Weighted cluster bounds for the pair-hopping model on the square-octagon lattice at n = 1

Spin-½ electrons move on an infinite two-dimensional lattice with sites A, B, C and D in each cell. Each cell's bonds, with the far end's cell offset in brackets, are of two types:
  α (in squares): A–B, A–D, B–C, C–D
  β (between squares): A–C(1,0), B–D(0,1)
Each site has three bonds.

  H = Σ_bonds [−t T_ij − W P_ij] + Σ_sites (U/2) q_i²,

with T_ij = Σ_σ (c†_iσ c_jσ + h.c.), q_i = n_i − 1 and P_ij = c†_i↑ c†_i↓ c_j↓ c_j↑ + h.c. Here t = 1, W = 0.5 and U = −2. There is n = 1 electron per site, and e is the ground-state energy per site. How well do clusters of 2 to 8 sites bound e from below?

Bounds are rounded outwards (lower ones down, upper ones up), and levels are rounded down unless marked “about”. Gaps and percentages come from the printed numbers.

Single bonds. Sharing each site's terms equally among its bonds writes H as a sum of two-site operators h.
  α, 4 per cell: h = −T_12 − 0.5 P_12 − (1/3)(q_1² + q_2²). Its covalent and even ionic singlets form [[0, −2], [−2, −7/6]]. With N = 0 to 4 electrons the lowest levels are −2/3, −4/3, −8/3, −4/3 and −2/3.
  β, 2 per cell: the same h as α.
The minima add, so e ≥ [4 × (−2.6667) + 2 × (−2.6667)]/4 ≥ −4.0001.

Upper bounds come from trial states. Uncorrelated sites, filled at random so as to minimize just the on-site terms, have energy −1. A BCS state (on-site pair amplitudes up to 0.30) gives e ≤ −2.1510. Separate strips holding 11/12 of the bonds, in matrix-product states of bond dimension 120, give e ≤ −2.1290. A gap is the distance from a lower bound to −2.1510, relative to the energy −1 + 2.1510 = 1.1510 gained over the uncorrelated sites.

Anderson's clusters. Averaging a ground state over the lattice's symmetries keeps its energy and gives equivalent terms equal means. All sites are equivalent. So if a cluster operator h has the same total coefficient, for each type of term, as one cell of H, then 4e = ⟨h⟩, which is at least the lowest level λ of h over all sectors of particle number and Sᶻ. Particle–hole symmetry makes a chemical potential unnecessary. A cluster's means refer to the lowest state of h, or to a mixture if there are several. The table gives the lower bound on e when each total is shared equally, and when the shares are optimized. Sites are named by position, so B10 is site B of cell (1,0).
row | sites | shape | bonds | largest sector | equal weights | optimized | gap | seconds
(a) | A00 B00 D01 | path | 1α 1β | 9 | −3.1831 | −3.0888 | 81% | <0.1
(b) | A00 B00 C00 D01 | star | 2α 1β | 36 | −2.6522 | −2.5073 | 31% | <0.1
(c) | A00 B00 C00 D00 D01 | 4-ring, one dangling site | 4α 1β | 100 | −2.7031 | −2.4721 | 28% | 0.1
(d) | A00 B00 C00 D00 D01 C10 | 4-ring, two dangling sites | 4α 2β | 400 | −2.6044 | −2.4561 | 27% | 0.3
(e) | A00 B00 C00 D00 A01 C01 D01 | 4-ring, three dangling sites | 6α 1β | 1225 | −2.5934 | −2.3927 | 21% | 1
(f) | A01 B10 A11 B11 C11 D11 D12 | 4-ring, three dangling sites | 4α 3β | 1225 | −2.4521 | −2.3803 | 20% | 0.7
(g) | A00 B00 C00 D00 A01 B01 C01 D01 | two 4-rings | 8α 1β | 4900 | −2.6839 | −2.3820 | 20% | 3
(h) | A01 B10 A11 B11 C11 D11 D12 C21 | 4-ring, four dangling sites | 4α 4β | 4900 | −2.4074 | −2.3643 | 19% | 3
With equal weights (c) and (g) each lose to some smaller cluster. Optimized, (e) with 7 sites beats every equal-weight row. At equal size, optimized (h) beats (g) despite having fewer bonds.

Number the sites as listed, from 1. Row (a) has bonds α 12, β 23. Its optimized weights round to
  h = −4 T_12 − 2 T_23 − 2 P_12 − P_23 − 0.65 q_1² − 3.46 q_2² + 0.11 q_3².
With 0, 1, 2, … electrons the lowest levels are about −4.00, −6.75, −12.355, −12.355, −12.355, −6.75, −4.00. The proved minimum gives e ≥ −12.3552/4 = −3.0888.

Row (c) has bonds α 12 14 23 34, β 25. Its optimized weights round to
  h = −3.48(T_12 + T_23)/2 − 0.52(T_14 + T_34)/2 − 2 T_25 − 1.98(P_12 + P_23)/2 − 0.02(P_14 + P_34)/2 − P_25 + 0.26(q_1² + q_3²)/2 − 3.8 q_2² − 0.23 q_4² − 0.23 q_5².
The levels are about −4.00, −5.83, −9.52, −9.59, −9.888, −9.889, −9.888, −9.59, −9.52, −5.83, −4.00. The proved minimum gives e ≥ −9.8890/4 ≥ −2.4723. A separate certificate, not shown, has less rounded coefficients, and its own minimum over all particle numbers gives −2.4721.

Row (d) has bonds α 12 14 23 34, β 16 25. Its optimized weights round to
  h = −1.68 T_12 − 1.97(T_14 + T_23)/2 − 0.35 T_34 − 2(T_16 + T_25)/2 − 1.16 P_12 − 1.07(P_14 + P_23)/2 + 0.23 P_34 − (P_16 + P_25)/2 − 3.38(q_1² + q_2²)/2 − 0.8(q_3² + q_4²)/2 + 0.18(q_5² + q_6²)/2.
The levels are about −4.00, −5.41, −8.35, −8.83, −9.63, −9.66, −9.824, −9.66, −9.63, −8.83, −8.35, −5.41, −4.00. The proved minimum gives e ≥ −9.8241/4 ≥ −2.4561.

Row (h) has bonds α 34 36 45 56, β 15 26 38 47. In its certificate, h is the sum over rows of the coefficient times the average of the operators.
operators | equal share | mean at equal shares (uncertified) | optimized coefficient, rounded
q_i², total −4:
  q_1², q_2², q_7², q_8² | 1/2 | 0.82 | −0.11
  q_3², q_4², q_5², q_6² | 1/2 | 0.67 | −3.89
The terms that leave no choice add −4(T_34 + T_36 + T_45 + T_56)/4 − 2(T_15 + T_26 + T_38 + T_47)/4 − 2(P_34 + P_36 + P_45 + P_56)/4 − (P_15 + P_26 + P_38 + P_47)/4.
The levels are about −4.00, −5.23, −7.45, −7.71, −8.62, −8.69, −9.21, −9.29, −9.457, −9.29, −9.21, −8.69, −8.62, −7.71, −7.45, −5.23, −4.00. The proved minimum gives e ≥ −9.4572/4 = −2.3643. Equal weights let ⟨q_1²⟩ exceed ⟨q_3²⟩ by 0.15, and the optimum brings both to about 0.68.

Reweighting (h) gains 0.0431, or 17% of its gap at equal weights.

The gap 0.2133 of (h) splits among the terms of H by the difference of their uncertified means:
term | coefficient per site | mean in the bound | in the best trial state | part of the gap
T_ij on α bonds | −1 | 0.811 | 0.775 | 0.036
T_ij on β bonds | −0.5 | 1.296 | 0.970 | 0.163
q_i² | −1 | 0.682 | 0.685 | −0.003
P_ij on α bonds | −0.5 | 0.232 | 0.260 | −0.014
P_ij on β bonds | −0.25 | 0.427 | 0.303 | 0.031

Result: −2.3643 ≤ e ≤ −2.1510, a gap of 19%. The lower bound comes from row (h), as worked above.